Zero-range trimers of three nucleons of total spin and isospin 1/2

Three nucleons of total spin and isospin 1/2 are at rest in the continuum, with orbital angular momentum L = 0. Units are MeV and fm, with ħ²/2m = 20.74. The spin-singlet and spin-triplet pairs have zero-range s-wave forces, which act only while the third particle's wave number q is below Λ = 1.2. The scattering length is a₁ = −5, −10, −23.7, ∞, 20 or 6 for the first, with a₂ = 4.32. Enclose the trimers' energies E = −B.

Bounds and ranges are rounded outwards (lower ends down, upper ends up), with λ and each entry of Schur's maximum rounded up. Percentage excesses come from the printed bounds.

Counting levels. Below the dimer threshold, the number of levels under −B equals the number of eigenvalues above 1 of the Skorniakov–Ter-Martirosian kernel K(q, q′) on 0 < q < Λ (Birman–Schwinger). With k = ħ²/2m, a pair ij and its spectator l have kinetic energy κp² + νq², where κ = kᵢ + kⱼ and ν = kₗ + kᵢkⱼ/κ, and d(q) is the pair's inverse scattering amplitude. Passing a particle k from a pair κ to a pair κ′ contributes w/(π sin φ) times the Legendre function Q₀(z) = artanh(1/z), where sin φ = k/√(κκ′) and w counts the spin-weighted exchanges:
spin-singlet has κ = 41.48 and ν = 31.11, so d₁(q) = √(0.75q² + 0.02411B) − 1/a₁;
spin-triplet has κ = 41.48 and ν = 31.11, so d₂(q) = √(0.75q² + 0.02411B) − 1/a₂;
w = 1/2 and sin φ ≈ 0.5000 give K₁₁ ≈ 0.3183 Q₀[(41.48q² + 41.48q′² + B)/(41.48qq′)]/√(d₁(q) d₁(q′));
w = 3/2 and sin φ ≈ 0.5000 give K₁₂ ≈ 0.9549 Q₀[(41.48q² + 41.48q′² + B)/(41.48qq′)]/√(d₁(q) d₂(q′));
w = 1/2 and sin φ ≈ 0.5000 give K₂₂ ≈ 0.3183 Q₀[(41.48q² + 41.48q′² + B)/(41.48qq′)]/√(d₂(q) d₂(q′)).
K is symmetric. These decimals are rounded, and everything is calculated from the unrounded κ, ν and sin φ.

Scale invariance. At B = 1/a = 0 and without the cut-off, each block multiplies q^(is − 1/2) by 2w sinh(φs)/[s sin 2φ cosh(πs/2)]. At s = 0 these form the matrix [0.6046, 1.8138; 1.8138, 0.6046], whose top eigenvalue is at most λ = 2.419. It falls to 1 at s₀ ∈ [1.00623, 1.00624], so when every a is infinite there is an Efimov tower, with energy ratios tending to exp(2π/s₀) ≈ 515. Since Q₀ is positive and falls as B grows, Schur's test rules out levels below −B if d(q) ≥ λq√(ν/κ) for all q < Λ. Take a₁ = −23.7, where the threshold is at B ≈ 2.223. The worst q is Λ, so B ≤ max of κ(λΛ√(ν/κ) + 1/a)² − νΛ², that is of 209 and 268.

Sharper tests. A trace of K² or K⁴ below 1 also excludes levels. For two-sided bounds, K is interpolated at n Gauss points on each of about 5 panels (more at shallower depths). Analyticity bounds the error in the Hilbert–Schmidt norm by a δ ∝ 3⁻ⁿ, and no eigenvalue moves by more. For the lowest level:
test | B ≥ | B ≤ | its excess over the best lower bound | time
Schur's test | – | 268 | 5676% | <0.01 s
tr K² < 1 | – | 5.91 | 27% | 0.07 s
tr K⁴ < 1 | – | 4.78 | 3.0% | 0.07 s
n = 7, δ ≈ 0.056 | 3.5 | 5.5 | 19% | 0.1 s
n = 10, δ ≈ 0.0021 | 4.61 | 4.67 | 0.66% | 0.1 s
n = 14, δ ≈ 2.5×10⁻⁵ | 4.6392 | 4.6399 | 0.0078% | 0.1 s
n = 19, δ ≈ 1.0×10⁻⁷ | 4.639538 | 4.639547 | 0.00019% | 0.2 s
At that level K's largest eigenvalues in size are about 1.000, −0.483, 0.149, −0.071 and 0.022; all but the 1 are slack in the traces. The leading eigenvector is 45% spin-singlet and 55% spin-triplet. As the depth below threshold shrinks, the three highest eigenvalues rise (uncertified; the trace runs over all, unrounded):
depth | first | second | third | tr K²
200 | 0.0503 | 0.00022 | 1.2×10⁻⁶ | 0.003164
20 | 0.4222 | 0.0239 | 0.00150 | 0.2228
2 | 1.047 | 0.1629 | 0.0248 | 1.383
0.2 | 1.465 | 0.3030 | 0.0563 | 2.693
0.02 | 1.657 | 0.3671 | 0.0703 | 3.403
0.0002 | 1.755 | 0.3981 | 0.0767 | 3.783

The spectrum, with n = 19 (14 for the last column) and up to five levels. Depths are measured from the threshold.
a₁ | threshold B | depths of the levels | any other is shallower than
−5 | 2.223 | [1.565, 1.566] | 0.0002
−10 | 2.223 | [2.057, 2.058] | 0.0002
−23.7 | 2.223 | [2.416, 2.417] | 0.0002
∞ | 2.223 | [2.722, 2.723] | 0.0002
20 | 2.223 | [3.138, 3.139] | 0.0002
6 | 2.223 | [4.391, 4.392] | 0.0002